Order of two Bloch levels at Γ in a body-centred orthorhombic lattice with space group Imm2

A particle in the infinite continuum has H = −∇² + V, with

V = 1.5 C₁ − 2 C₂ − 2 C₃
C₁ = cos x cos y
C₂ = cos x cos z
C₃ = cos y sin z

The coordinates are the phases bᵢ·r of the conventional cell's reciprocal basis, so ∇² = ∂x² + 1.5∂y² + 2∂z², with energies in units of ħ²b₁²/2m. Reciprocal vectors G = (h, j, l) have integer entries with h + j + l even, and |G|² = h² + 1.5j² + 2l².

At Bloch vector k = (0, 0, 0), sector A is even under (x, y, z) → (−x, −y, z), and odd under (−x, y, z). Sector B is even under (x, −y, z), and odd under (−x, y, z). Bound their lowest levels, E_A and E_B, and Δ = E_B − E_A.

Bounds are rounded outwards (lower ones down, upper ones up). Percentages and bounds on Δ come from the printed numbers.

Term by term V ≥ −(1.5×1 + 2×1 + 2×1) = −5.5, and subdividing the cell proves V ≥ v = −4.33.

Sector A has symmetrized waves of kinetic energy 2.5, 7.5, 7.5, …, of which ten are needed.

function | kinetic energy t | mean square
f₁ = sin x sin y | 2.5 | 1/4
f₂ = sin 2x sin y cos z | 7.5 | 1/8
f₃ = sin x sin 2y cos z | 9 | 1/8
f₄ = sin x sin 2y sin z | 9 | 1/8
f₅ = sin 2x sin 2y | 10 | 1/4
f₆ = sin 3x sin y | 10.5 | 1/4
f₇ = sin x sin y cos 2z | 10.5 | 1/8
f₈ = sin 3x sin 2y cos z | 17 | 1/8
f₉ = sin 2x sin 2y sin 2z | 18 | 1/8
f₁₀ = sin 3x sin y cos 2z | 18.5 | 1/8

C₁f₁ = (1/4) f₅
C₂f₁ = (1/2) f₂
C₃f₁ = (1/2) f₄
Vf₁ = −f₂ − f₄ + 0.375 f₅
C₁f₂ = (1/4) f₃ + (1/4) f₈
C₂f₂ = (1/4) f₁ + (1/4) f₆ + (1/4) f₇ + (1/4) f₁₀
C₃f₂ = (1/4) f₉
Vf₂ = −0.5 f₁ + 0.375 f₃ − 0.5 f₆ − 0.5 f₇ + 0.375 f₈ − 0.5 f₉ − 0.5 f₁₀

So f₁ has energy θ = 2.5, and squared couplings (after normalization) w₂ = 1²/2 = 0.5, w₄ = 1²/2 = 0.5 and w₅ = 0.375² = 0.140625. Orthogonal to f₁ and f₂, H ≥ t + v ≥ 7.5 − 4.33 = 3.17. So E = 2.161 is a lower bound if the Schur complement of H − E on f₁ and f₂ is nonnegative. Each other function lowers that by at most the product of its couplings over t + v − E, which leaves 1/4 × [[a, b], [b, c]], with
a = 0.339 − 0.5/2.509 − 0.140625/3.509 ≥ 0.0996
c = 2.6695 − 0.0703125/2.509 − 0.375/4.009 − 0.0703125/10.509 − 0.125/11.509 − 0.125/12.009 ≥ 2.5199
b = −0.5
As a > 0 and ac ≥ b², E_A ≥ 2.161. From above, f₁ + u f₂ has energy (2.5 − u + 3.75 u²)/(1 + 0.5 u²), and u = 0.2 gives E_A ≤ 2.402.

Sector B starts at t = 2.5, 3, 3, …, of which nine are needed.

function | t | mean square
g₁ = sin x cos y | 2.5 | 1/4
g₂ = sin x sin z | 3 | 1/4
g₃ = sin 2x | 4 | 1/2
g₄ = sin 2x cos y sin z | 7.5 | 1/8
g₅ = sin 2x cos y cos z | 7.5 | 1/8
g₆ = sin x cos 2y sin z | 9 | 1/8
g₇ = sin 2x cos 2y | 10 | 1/4
g₈ = sin x cos y cos 2z | 10.5 | 1/8
g₉ = sin 2x sin 2z | 12 | 1/4

C₁g₁ = (1/4) g₃ + (1/4) g₇
C₂g₁ = (1/2) g₅
C₃g₁ = (1/2) g₂ + (1/2) g₆
Vg₁ = −g₂ + 0.375 g₃ − g₅ − g₆ + 0.375 g₇
C₁g₂ = (1/2) g₄
C₂g₂ = (1/4) g₉
C₃g₂ = (1/2) g₁ − (1/2) g₈
Vg₂ = −g₁ + 0.75 g₄ + g₈ − 0.5 g₉

Here θ = 2.5, and w₂ = 1² = 1, w₃ = 0.375²×2 = 0.28125, w₅ = 1²/2 = 0.5, w₆ = 1²/2 = 0.5 and w₇ = 0.375² = 0.140625. Keeping g₁ and g₂, with E = −1.34 below 3 − 4.33:
a = 3.84 − 0.28125/1.01 − 0.5/4.51 − 0.5/6.01 − 0.140625/7.01 ≥ 3.347
c = 4.34 − 0.28125/4.51 − 0.5/7.51 − 0.25/9.01 ≥ 4.183
b = −1
As a > 0 and ac ≥ b², E_B ≥ −1.34. From above, g₁ + u g₂ has energy (2.5 − 2 u + 3 u²)/(1 + u²), and u = 0.78 gives E_B ≤ 1.72.

So far −3.742 ≤ Δ ≤ −0.441, which already puts B lower. Now let P project on a sector's n functions of least kinetic energy, listed above or not. Ritz's upper bound ignores the rest. Schur's lower bound keeps the couplings to them, but lowers V to −4.33 among them. Aronszajn's lowers W = V + 4.33 ≥ 0 to WP(PWP)⁻¹PW, and also bounds the second level, which Temple's inequality needs.

sector | n | Ritz (upper) | Schur | Aronszajn | Temple | (upper − best lower)/splitting | time
A | 1 | 2.50 | 1.89 | 1.94 | 0.79 | 63% | 4 ms
A | 3 | 2.41 | 2.15 | 2.17 | 2.10 | 27% | 4 ms
A | 9 | 2.3069 | 2.3024 | 2.3026 | 2.2972 | 0.48% | 4 ms
A | 20 | 2.30390 | 2.30366 | 2.30367 | 2.30311 | 0.026% | 5 ms
A | 46 | 2.3037167 | 2.3037147 | 2.3037148 | 2.3037052 | 0.00021% | 8 ms
B | 1 | 2.50 | −1.61 | −1.36 | no bound | 433% | 4 ms
B | 3 | 1.72 | −0.60 | −0.41 | no bound | 239% | 4 ms
B | 8 | 1.474 | 1.366 | 1.376 | 0.918 | 11% | 4 ms
B | 18 | 1.4157 | 1.4123 | 1.4124 | 1.3767 | 0.37% | 5 ms
B | 40 | 1.413081 | 1.413049 | 1.413050 | 1.412433 | 0.0035% | 7 ms
B | 89 | 1.41305427 | 1.41305424 | 1.41305424 | 1.41305353 | 3.4×10⁻⁶% | 16 ms

Hence −0.89066246 ≤ Δ ≤ −0.89066053, and B is lower. Among all the levels at this k (uncertified), E_A is band 6 and E_B is band 3.

First-order perturbation theory gives Δ = 0, missing the splitting. Second order gives 2.5 − 0.5/5 − 0.5/6.5 − 0.140625/7.5 ≈ 2.30433 for A, which is provably too high, by about 0.069% of |Δ|. For B it gives 2.5 − 1/0.5 − 0.28125/1.5 − 0.5/5 − 0.5/6.5 − 0.140625/7.5 ≈ 0.11683, which is provably too low, by about 146% of |Δ|.

Against E_A ≈ 2.30372, at n = 9 the Ritz value, 2.30681, is 0.00309 too high and the Schur bound, 2.30248, is 0.00124 too low. The omitted part of the state has mean kinetic energy 17 and mean potential −0.4 (uncertified), where the bound assumes −4.33. Giving every omitted function the least of their kinetic energies, 14.5, makes the Schur bound 2.30088, which multiplies its error by 2.3. Using the floor −5.5 instead makes the Schur bound 2.30191, which multiplies its error by 1.5.